Barta bounds for the 7iφ level of ClNa²⁷⁺ at R = 1.5

An electron in ℝ³ has H = −½Δ − 17/r_A − 11/r_B in atomic units, with A and B fixed 1.5 apart. With ξ = (r_A+r_B)/1.5 and η = (r_B−r_A)/1.5, 7iφ is ρ³e^(3iφ)f(ξ)g(η), in cylindrical ρ and φ, where f has no node and g has 3 nodes. We enclose its energy E without any integral.

Bounds are rounded outwards (lower ones down, upper ones up). Gaps come from the printed bounds.

For E = −(8/9)p², 2r_Ar_B(H−E) acts on fg as the sum of
X = −(ξ²−1)∂² − 8ξ∂ + p²(ξ²−1) − 42ξ and Y = −(1−η²)∂² + 8η∂ + p²(1−η²) − 9η.
X's lowest eigenvalue α and Y's fourth β grow with p and cancel at 7iφ, so α + β ≥ 0 at some p proves E ≥ −(8/9)p². Barta's inequality, applied between the nodes, keeps them within the ranges of Xf/f and Yg/g for trial functions with the right numbers of nodes. These ratios have poles unless Xf and Yg vanish at the nodes.

From below, take p = 3.5, t = (ξ−1)/(ξ+1) in [0,1), and f = (ξ+1)^(2) e^(−3.5ξ). Then Xf/f has the term (7×6 − 42)ξ = 0, and the rest is −22 − 10t, which runs from −22.000 at t = 0 to −32.000 at 1. So α ≥ −32.00.
Put g = (η+0.47)(η−0.12)(η−0.62)exp(∫v dη) with v ≈ 0.690 + 0.887η − 0.336η², which makes Yg vanish at −0.47, 0.12 and 0.62. Then Yg/g = 12.25 − 9η − 12.25η² − (1−η²)(1.364 + 0.552η + 0.322η² − 0.597η³ + 0.113η⁴) + 8η(0.690 + 0.887η − 0.336η²) − (−26.240 − 6.223η − 5.140η² + 2.018η³), the last bracket coming from differentiating the factor (η+0.47)(η−0.12)(η−0.62). That is
37.126 + 2.195η + 1.028η² − 3.560η³ + 0.209η⁴ − 0.597η⁵ + 0.113η⁶,
whose turning and end values are 40.438 at η = −1, 36.643 at −0.36, 38.044 at 0.55 and 36.515 at 1. So β ≥ 36.51, α + β ≥ 4.51, and E ≥ −(8/9)(3.5)² ≥ −10.9. Here and below, coefficients are shown rounded, but each step and value uses the exact ones.

From above, take p = 2.6, and f = (ξ+1)^(4.07) e^(−2.6ξ). Then Xf/f has the term (5.2×8.07 − 42)ξ ≤ −0.036, and the rest is −37.444 − 28.775t, which runs from −37.444 at t = 0 to −66.219 at 1. Adding the ξ term's −0.036, α ≤ −37.48.
Put g = (η+0.45)(η−0.11)(η−0.61)exp(∫v dη) with v ≈ 0.612 + 0.409η + 0.218η², which makes Yg vanish at −0.45, 0.11 and 0.61. Then Yg/g = 6.76 − 9η − 6.76η² − (1−η²)(0.784 + 0.936η + 0.434η² + 0.178η³ + 0.047η⁴) + 8η(0.612 + 0.409η + 0.218η²) − (−28.298 − 2.842η − 2.572η² − 1.306η³)
= 34.275 − 2.197η − 0.566η² + 3.806η³ + 0.386η⁴ + 0.178η⁵ + 0.047η⁶,
whose turning and end values are 32.356 at η = −1, 34.828 at −0.40, 33.536 at 0.47 and 35.929 at 1. So β ≤ 35.93, α + β ≤ −1.55, and E ≤ −(8/9)(2.6)² ≤ −6.00.

At p = 3.5, β's floor 36.51 becomes 32.25 with the node −0.47 at −0.52, 21.89 with the node −0.47 at −0.42, 24.06 with the node 0.12 at 0.07, 23.96 with the node 0.12 at 0.17, 10.29 with the node 0.62 at 0.57 and 29.38 with the node 0.62 at 0.67. Without (ξ+1)^(2), Xf/f would fall like −14ξ and give no bound.

Tuning p, the nodes and the polynomials in the two exponents, of the listed degrees in t and η, gives these bounds on E. It starts from a fit to the finite-difference results below. The slack is how far the floors lie under α and β at the true p.
degrees | lower | upper | gap/(−E) | slack under α, β | time
0, 3 | −9.87 | −6.68 | 39% | 11, 0.02 | 70 ms
0, 4 | −9.86 | −6.68 | 39% | 11, 0.004 | 80 ms
1, 5 | −8.22 | −7.79 | 5.2% | 0.1, 0.0005 | 90 ms
1, 6 | −8.22 | −7.79 | 5.2% | 0.1, 8×10⁻⁵ | 0.1 s
2, 7 | −8.199 | −8.187 | 0.15% | 0.03, 2×10⁻⁶ | 0.1 s
3, 9 | −8.1932 | −8.1911 | 0.026% | 0.001, <10⁻⁶ | 0.1 s
4, 11 | −8.19308 | −8.19296 | 0.0015% | 0.0003, <10⁻⁶ | 0.1 s

Finite differences, uncertified, give E ≈ −8.19302 and α = −β ≈ −35.70, with g vanishing at η ≈ −0.457, 0.114 and 0.613.